Charge transfer with four strictly correlated electrons on 8 sites of a simple cubic lattice

A finite lattice model has four electrons, at most one per site. The sites are A (0,1,0), B (0,0,1), C (0,1,1), D (0,1,2), E (4,0,0), F (5,0,0), G (6,0,0), H (5,0,1). The softened Coulomb pair energy 240/(r + 2) is rounded to w = 80, 70, 60, 39, 38, 36, 34, 34, 33, 32, 30, 29, 29 at squared distances r² = 1, 2, 4, 17, 18, 21, 25, 26, 27, 30, 37, 38, 41. For 0 ≤ x ≤ 0.8 the mean occupations are ρ = A 0.7, B 1 − x, C 0.7, D 0.8 − x, E 0.3, F 0.1 + x, G 0.1 + x, H 0.3. A plan is a mixture of configurations (lists of occupied sites) with these means, and V(x) is the least mean repulsion of any plan.

The pair energies are
   B  C  D  E  F  G  H
A 70 80 60 39 34 30 33
B    80 70 39 34 30 34
C       80 38 33 29 34
D          36 32 29 33
E             80 60 70
F                80 80
G                   70

Lower bounds. For a potential u on the sites, let c be the least of repulsion minus summed u over the 70 configurations. Averaging over a plan gives V(x) ≥ c + Σ u_i ρ_i(x), a line of slope u_F + u_G − u_B − u_D. Each u below is optimal at the stated x, and a configuration that attains c is in brackets.
1. At x = 0, u = (123, 133, 152, 121, 26, 12, 0, 12) has c = 440 − 529 = −89 (ABCD) and Σuρ = 434.9 − 242x, so V ≥ 345.9 − 242x.
2. At x = 0.8, u = (22, 13, 21, 0, 56, 81, 55, 62) has c = 278 − 171 = 107 (ABFG) and Σuρ = 92.1 + 123x, so V ≥ 199.1 + 123x.
3. Lines 1 and 2 cross at x ≈ 0.40, where u = (37, 37, 56, 33, 8, 18, 0, 8) has c = 300 − 125 = 175 (ABDF) and Σuρ = 135.1 − 52x, so V ≥ 310.1 − 52x.
4. Lines 1 and 3 cross at x ≈ 0.19, where u = (69, 79, 98, 67, 26, 12, 0, 12) has c = 331 − 258 = 73 (ABCF) and Σuρ = 262.1 − 134x, so V ≥ 335.1 − 134x.
5. Lines 2 and 3 cross at x ≈ 0.63, where u = (13, 13, 22, 0, 47, 57, 30, 38) has c = 285 − 121 = 164 (ABFH) and Σuρ = 71.7 + 74x, so V ≥ 235.7 + 74x.
6. Lines 3 and 4 cross at x ≈ 0.30, where u = (55, 55, 74, 43, 18, 18, 0, 18) has c = 331 − 202 = 129 (ABCF) and Σuρ = 192.3 − 80x, so V ≥ 321.3 − 80x.
7. Lines 3 and 5 cross at x ≈ 0.59, where u = (36, 36, 45, 23, 8, 18, 0, 8) has c = 300 − 113 = 187 (ABDF) and Σuρ = 117.7 − 41x, so V ≥ 304.7 − 41x.
8. Lines 2 and 5 cross at x ≈ 0.75, where u = (13, 13, 21, 0, 47, 58, 32, 39) has c = 278 − 116 = 162 (ABFG) and Σuρ = 71.6 + 77x, so V ≥ 233.6 + 77x.
9. Lines 4 and 6 cross at x ≈ 0.26, where u = (54, 55, 74, 43, 11, 12, 0, 12) has c = 331 − 195 = 136 (ABCF) and Σuρ = 187.1 − 86x, so V ≥ 323.1 − 86x.
10. Lines 3 and 7 cross at x ≈ 0.49, where u = (36, 36, 54, 32, 8, 18, 0, 8) has c = 300 − 122 = 178 (ABDF) and Σuρ = 131.2 − 50x, so V ≥ 309.2 − 50x.

Upper bounds. At both ends, and wherever the highest line changes, a plan attains it:
x = 0: 0.3 ABDH + 0.3 BCDE + 0.2 ABCD + 0.1 ABCF + 0.1 ABCG costs 0.3·300 + 0.3·343 + 0.2·440 + 0.1·331 + 0.1·319 = 345.9.
Lines 1 and 4, x = 10.8/108 = 0.1: 0.3 ABDH + 0.3 BCDE + 0.2 ABCG + 0.1 ABCF + 0.1 ACDF costs 0.3·300 + 0.3·343 + 0.2·319 + 0.1·331 + 0.1·319 = 321.7.
Lines 4 and 9, x = 12/48 = 0.25: 0.3 ABDH + 0.3 BCEG + 0.25 ACDF + 0.1 ABCF + 0.05 ABCG costs 0.3·300 + 0.3·276 + 0.25·319 + 0.1·331 + 0.05·319 = 301.6.
Lines 9 and 6, x = 1.8/6 = 0.3: 0.3 BCEG + 0.2 ABDH + 0.2 ACDF + 0.1 ABCF + 0.1 ABDF + 0.1 ACGH costs 0.3·276 + 0.2·300 + 0.2·319 + 0.1·331 + 0.1·300 + 0.1·276 = 297.3.
Lines 6 and 3, x = 11.2/28 = 0.4: 0.3 ABDF + 0.3 BCEG + 0.2 ACGH + 0.1 ACDF + 0.1 ACFH costs 0.3·300 + 0.3·276 + 0.2·276 + 0.1·319 + 0.1·294 = 289.3.
Lines 3 and 10, x = 0.9/2 = 0.45: 0.3 ABDF + 0.25 BCEG + 0.15 ACFH + 0.15 ACGH + 0.1 ACFG + 0.05 CDEG costs 0.3·300 + 0.25·276 + 0.15·294 + 0.15·276 + 0.1·286 + 0.05·272 = 286.7.
Lines 10 and 7, x = 4.5/9 = 0.5: 0.2 ABDF + 0.2 ACFH + 0.2 BCEG + 0.1 ACFG + 0.1 ACGH + 0.1 ADEG + 0.1 BCFG costs 0.2·300 + 0.2·294 + 0.2·276 + 0.1·286 + 0.1·276 + 0.1·254 + 0.1·286 = 284.2.
Lines 7 and 5, x = 69/115 = 0.6: 0.2 ACFG + 0.2 ACFH + 0.2 ADEG + 0.2 BCFG + 0.1 ABFH + 0.1 BCEG costs 0.2·286 + 0.2·294 + 0.2·254 + 0.2·286 + 0.1·285 + 0.1·276 = 280.1.
Lines 5 and 8, x = 2.1/3 = 0.7: 0.4 ACFG + 0.2 ABFH + 0.1 ADEG + 0.1 BCFG + 0.1 CEFG + 0.1 CEGH costs 0.4·286 + 0.2·285 + 0.1·254 + 0.1·286 + 0.1·320 + 0.1·301 = 287.5.
Lines 8 and 2, x = 34.5/46 = 0.75: 0.4 ACFG + 0.15 ABFH + 0.15 CEFG + 0.15 CEGH + 0.1 ABFG + 0.05 ADFG costs 0.4·286 + 0.15·285 + 0.15·320 + 0.15·301 + 0.1·278 + 0.05·265 = 291.35.
x = 0.8: 0.4 ACFG + 0.2 CEFG + 0.1 ABFG + 0.1 ABFH + 0.1 AFGH + 0.1 CEGH costs 0.4·286 + 0.2·320 + 0.1·278 + 0.1·285 + 0.1·327 + 0.1·301 = 297.5.
Mixing neighbouring plans attains it in between, so V is exact throughout. Its greatest sag below its end-to-end chord is 32.4, and relative to that the largest gap was 125% with 2 lines, 29% with 3, 17% with 4, 8.2% with 5, 3.4% with 6, 0.82% with 7 or 8 and 0.25% with 9.

At a kink two potentials are optimal, so their difference stops a combination of counts n from fluctuating:
x | slope | in every optimal plan
0.1 | −242 → −134 | n(EFGH) = 1
0.25 | −134 → −86 | 8n(FGH) + 3n(AE) = 11
0.3 | −86 → −80 | 7n(E) + 6n(FH) + n(A) = 7, and also n(EFH) = 1
0.4 | −80 → −52 | 9n(FG) + 4n(DEH) = 13
0.45 | −52 → −50 | 2n(C) + n(ABD) = 3
0.5 | −50 → −41 | n(CD) = 1
0.6 | −41 → 74 | 62n(EF) + 53n(GH) = 115
0.7 | 74 → 77 | 2n(G) + n(FH) − n(C) = 2
0.75 | 77 → 123 | 23n(FGH) + 9n(AE) = 55
For any bias b between −41 and 74, V(x) − bx is least at x = 0.6.